The third gap of the optical superlattice 0.8 cos 2x + 1.5 cos 6x + cos 8x

An atom on the infinite line has H = −d²/dx² + V with V = 0.8 cos 2x + 1.5 cos 6x + cos 8x, of period π, in recoil units. Bound the gap between bands 3 and 4.

Bounds are rounded outwards (lower ones down, upper ones up). Percentages, and bounds on the gap for this V, come from the printed numbers.

V is even, so by Floquet theory gap n lies between the levels aₙ and bₙ that grow out of cos nx and sin nx. Here they are a₃ and b₃, of antiperiod π. Subdividing the period proves V ≥ v = −1.77, against −3.3 from the amplitudes alone.

a₃ is the second level among cos x, cos 3x, cos 5x, …, where
V cos x = 0.4 cos x + 0.4 cos 3x + 0.75 cos 5x + 1.25 cos 7x + 0.5 cos 9x
V cos 3x = 0.4 cos x + 0.75 cos 3x + 0.9 cos 5x + 0.75 cos 9x + 0.5 cos 11x
V cos 5x = 0.75 cos x + 0.9 cos 3x + 0.4 cos 7x + 0.75 cos 11x + 0.5 cos 13x
Twice the mean of f(H − E)g, for f and g up to cos 5x, is the matrix

  [1.4 − E, 0.4, 0.75]
  [0.4, 9.75 − E, 0.9]
  [0.75, 0.9, 25 − E]

At E = 9.713 its pivots in Gaussian elimination (exact in sign) are −8.31, 0.0562 and −0.224. As two are negative, min–max gives a₃ < 9.713. On the omitted waves H − E ≥ q² + v − E, where q ≥ 7 is the wave number. So the Schur complement is at least the matrix minus Σ uuᵀ/(q² + v − E), with u each wave's column of couplings. For the lower bound take E = 9.701:

omitted | u | denominator
cos 7x | (1.25, 0, 0.4) | 49 − 1.77 − 9.701 = 37.529
cos 9x | (0.5, 0.75, 0) | 81 − 1.77 − 9.701 = 69.529
cos 11x | (0, 0.5, 0.75) | 121 − 1.77 − 9.701 = 109.529
cos 13x | (0, 0, 0.5) | 169 − 1.77 − 9.701 = 157.529

The entries that change are
(1, 1): −8.301 − 1.5625/37.529 − 0.25/69.529 ≈ −8.346230
(1, 2): 0.4 − 0.375/69.529 ≈ 0.394607
(1, 3): 0.75 − 0.5/37.529 ≈ 0.736677
(2, 2): 0.049 − 0.5625/69.529 − 0.25/109.529 ≈ 0.038627
(2, 3): 0.9 − 0.375/109.529 ≈ 0.896576
(3, 3): 15.299 − 0.16/37.529 − 0.5625/109.529 − 0.25/157.529 ≈ 15.288014

The pivots become −8.35, 0.0573 and 0.209. As only one is negative, a₃ ≥ 9.701.

b₃ is the second level among sin x, sin 3x, sin 5x, …, where
V sin x = −0.4 sin x + 0.4 sin 3x − 0.75 sin 5x + 0.25 sin 7x + 0.5 sin 9x
V sin 3x = 0.4 sin x − 0.75 sin 3x − 0.1 sin 5x + 0.75 sin 9x + 0.5 sin 11x
V sin 5x = −0.75 sin x − 0.1 sin 3x + 0.4 sin 7x + 0.75 sin 11x + 0.5 sin 13x
Up to sin 5x the matrix is

  [0.6 − E, 0.4, −0.75]
  [0.4, 8.25 − E, −0.1]
  [−0.75, −0.1, 25 − E]

At E = 8.27 its pivots are −7.67, 0.000860 and −5.69. As two are negative, b₃ < 8.27. For the lower bound take E = 8.258:

omitted | u | denominator
sin 7x | (0.25, 0, 0.4) | 49 − 1.77 − 8.258 = 38.972
sin 9x | (0.5, 0.75, 0) | 81 − 1.77 − 8.258 = 70.972
sin 11x | (0, 0.5, 0.75) | 121 − 1.77 − 8.258 = 110.972
sin 13x | (0, 0, 0.5) | 169 − 1.77 − 8.258 = 158.972

The entries that change are
(1, 1): −7.658 − 0.0625/38.972 − 0.25/70.972 ≈ −7.663126
(1, 2): 0.4 − 0.375/70.972 ≈ 0.394716
(1, 3): −0.75 − 0.1/38.972 ≈ −0.752566
(2, 2): −0.008 − 0.5625/70.972 − 0.25/110.972 ≈ −0.018178
(2, 3): −0.1 − 0.375/110.972 ≈ −0.103379
(3, 3): 16.742 − 0.16/38.972 − 0.5625/110.972 − 0.25/158.972 ≈ 16.731253

The pivots become −7.66, 0.00215 and 7.42. As only one is negative, b₃ ≥ 8.258.

So 1.431 ≤ a₃ − b₃ ≤ 1.455. With other numbers of waves in each sector:

waves | b₃ | a₃ | uncertainty/gap | time
2 | [8.258, 8.271] | [9.693, 9.770] | 6.2% | 3 ms
3 | [8.258, 8.270] | [9.701, 9.713] | 1.7% | 2 ms
4 | [8.258, 8.270] | [9.701, 9.713] | 1.7% | 2 ms
5 | [8.2591, 8.2615] | [9.7020, 9.7039] | 0.30% | 2 ms
6 | [8.25923022, 8.25923085] | [9.7020562, 9.7020636] | 0.00056% | 5 ms

The gap therefore lies in [1.44282535, 1.44283338].

Perturbatively, a₃ − b₃ is about twice the amplitude for scattering from wave number −3 to 3. Keeping only forward steps:
−3 → −1 → 1 → 3: 0.4×0.4×0.4/(8×8) ≈ 0.00100
−3 → 3: 0.75
Twice their sum is about 1.50, which is 1.04 times the true value.

Changing one amplitude:

amplitude of cos 8x | a₃ − b₃
−1 | [1.54, 1.55]
0 | [1.49, 1.50]
0.5 | [1.46, 1.47]
1 | [1.44, 1.45]
2 | [1.39, 1.40]
3 | [1.33, 1.34]